Local-energy lower bounds in the M = 0⁺ sector of charges −2, −1, +3 with masses 1, 2, 6 in a plane

Particles 1, 2 and 3 have charges −2, −1, +3 and masses 1, 2, 6, and move in a continuous plane, with 1/r potentials. With ħ = 1,
H = p₁²/2 + p₂²/4 + p₃²/12 − 6/r₁ − 3/r₂ + 2/r₁₂,
where r₁ and r₂ are measured from particle 3 and p₃ = −p₁ − p₂.
The M = 0⁺ sector has angular momentum 0 and even parity under reflection. Its continuum starts at E∞ = −432/7, the 1s energy of the pair (1, 3), whose reduced mass is 6/7. Bound the bottom E₁ of its spectrum from below without knowing any higher level, with gaps relative to the binding energy B = E∞ − E₁.

Bounds and the final range are rounded outwards (lower ends down, upper ends up). Gaps come from the printed numbers.

Barta's inequality. Take φ = exp(−S), which needn't be normalizable. Writing ψ = φf gives ⟨H⟩ = ∫ |φ|² Σᵢ|∇ᵢf|²/(2mᵢ) + ⟨Hφ/φ⟩, so E₁ is at least the infimum of the local energy Hφ/φ = V + Σᵢ(ΔᵢS − |∇ᵢS|²)/(2mᵢ). The poles of the potential V cancel if S's slope in each distance is exactly that pair's reduced mass times its attraction, divided by ½ (in a plane), here (6/7) × 6/0.5, 1.5 × 3/0.5 and −(2/3) × 2/0.5. That gives S₀ = (72/7)r₁ + 9r₂ − (8/3)r₁₂ and, with θᵢ the angle at particle i,
Hφ/φ = −1975/21 + (192/7) cos θ₁ + 12 cos θ₂ − (108/7) cos θ₃.
This is least on a straight line, since a stationary triangle would need all three cosines' coefficients to share a strict sign. With particle 1, 2 or 3 in the middle it is −2623/21, −1975/21 or −823/21, so E₁ ≥ −2623/21. Dropping the repulsion and p₃² gives −108, which is better. From above, 126 Hylleraas terms give E₁ ≤ −69.151, which sets the scale B ≈ 7.437.

Cubic corrections. Take S = S₀ + P/(ℓ² + r₁² + r₂²) with ℓ = 0.2, where the cubic P leaves those slopes unchanged wherever two particles meet. Hφ/φ is concave in P, so the best P solves a convex problem. Its terms were dropped one at a time, always the one least missed on a sample of triangles. The table admits them in the reverse order, and gives the best bound so far:
term added | E₁ ≥ | gap/B
r₂(r₁² − r₁₂²) | −2623/21 | 7.5
r₁₂² | −107.1 | 5.1
r₁³ | −95.8 | 3.6
r₂³ | −95 | 3.5
r₁₂³ | −93.3 | 3.2
r₁(r₂² − r₁₂²) | −92.4 | 3.1
[r₁r₂(r₁ + r₂ − r₁₂) + r₁₂(r₁² + r₂²)/2] | −89.3 | 2.7
r₂² | −89 | 2.7
r₁² | −88 | 2.5
r₁₂(r₁² − r₂²) | −87.8 | 2.5
With all the terms, ℓ = 0.04 gives −93.8, ℓ = 0.08 gives −90.5 and ℓ = 0.4 gives −90.

Certificates. Clearing denominators turns Hφ/φ − E into a polynomial of degree 11, and its Bernstein coefficients are checked to be nonnegative on boxes of size and shape that cover all triangles, however large. With P's coefficients rounded, which can cost a little,
P = 0.24r₁₂² − 2.3r₂(r₁² − r₁₂²) proves E₁ ≥ −107.2;
P = 0.46r₁₂² − 1.7r₁³ − 1.3r₂(r₁² − r₁₂²) proves E₁ ≥ −96.6;
P = 0.18r₁² + 0.25r₂² + 0.46r₁₂² − 3.4r₁³ − 3.8r₂³ − 1.9r₁₂³ − 2.3r₁(r₂² − r₁₂²) − 3.3r₂(r₁² − r₁₂²) + 2.7[r₁r₂(r₁ + r₂ − r₁₂) + r₁₂(r₁² + r₂²)/2] proves E₁ ≥ −88.9. On a few triangles, the local energy of S₀ compares as follows with that for the last P, whose three parts use the unrounded slopes:
r₁, r₂, r₁₂ | Hφ/φ for S₀ | S's three slopes | V | terms linear in S | quadratic term | Hφ/φ
0.07, 0.14, 0.07 | −125 | 9.83, 7.19, −0.646 | −78.6 | 96.1 | −89.7 | −72.2
0.07, 0.14, 0.14 | −81 | 9.75, 7.35, 0.405 | −93 | 91 | −79 | −81
0.07, 0.14, 0.21 | −39 | 9.93, 7.83, 0.591 | −98 | 88 | −73 | −83
0.07, 0.35, 0.42 | −39 | 10.3, 5.01, 0.871 | −89.5 | 86.3 | −74.0 | −77.2
0.14, 0.07, 0.07 | −94 | 8.31, 8.72, −0.798 | −57 | 67 | −75 | −65
0.14, 0.21, 0.28 | −61 | 8.71, 6.49, 1.05 | −50.00 | 31.53 | −66.08 | −84.55
0.35, 0.14, 0.28 | −82 | 6.26, 8.74, 0.517 | −31.4 | 28.5 | −56.7 | −59.6
0.42, 0.56, 0.7 | −68 | 8.04, 5.87, 0.762 | −17 | 8 | −55 | −64

What holds the cubic bound down at ℓ = 0.2. The dual optimum (uncertified) is a distribution over the triangles where Hφ/φ is least. Each row merges nearby triangles and shows the heaviest:
weight | r₁, r₂, r₁₂
44% | 0.101, 0.170, 0.245
22% | 0.0540, 0.0540, ≈ 0 (flat)
11% | infinitely large, as 1.00 : 1.00 : ≈ 0 (flat)
9% | infinitely large, as ≈ 0 : 1.00 : 1.00 (flat)
9% | 0.108, ≈ 0, 0.108 (flat)
5% | ≈ 0, 0.153, 0.153 (flat)
< 1% | all others

Higher degrees. Take S = S₀ + P/(ℓ² + r₁² + r₂²)ⁿ, with P of degree 2n + 1 and ℓ from a coarse scan:
n | coefficients | ℓ | E₁ ≥ | gap/B | seconds
1 | 10 | 0.2 | −87.8 | 2.5 | 0.9
2 | 40 | 0.2 | −72.58 | 0.46 | 3
3 | 98 | 0.1 | −69.965 | 0.11 | 30
So −69.965 ≤ E₁ ≤ −69.151. The binding energy lies between 7.436 and 8.251.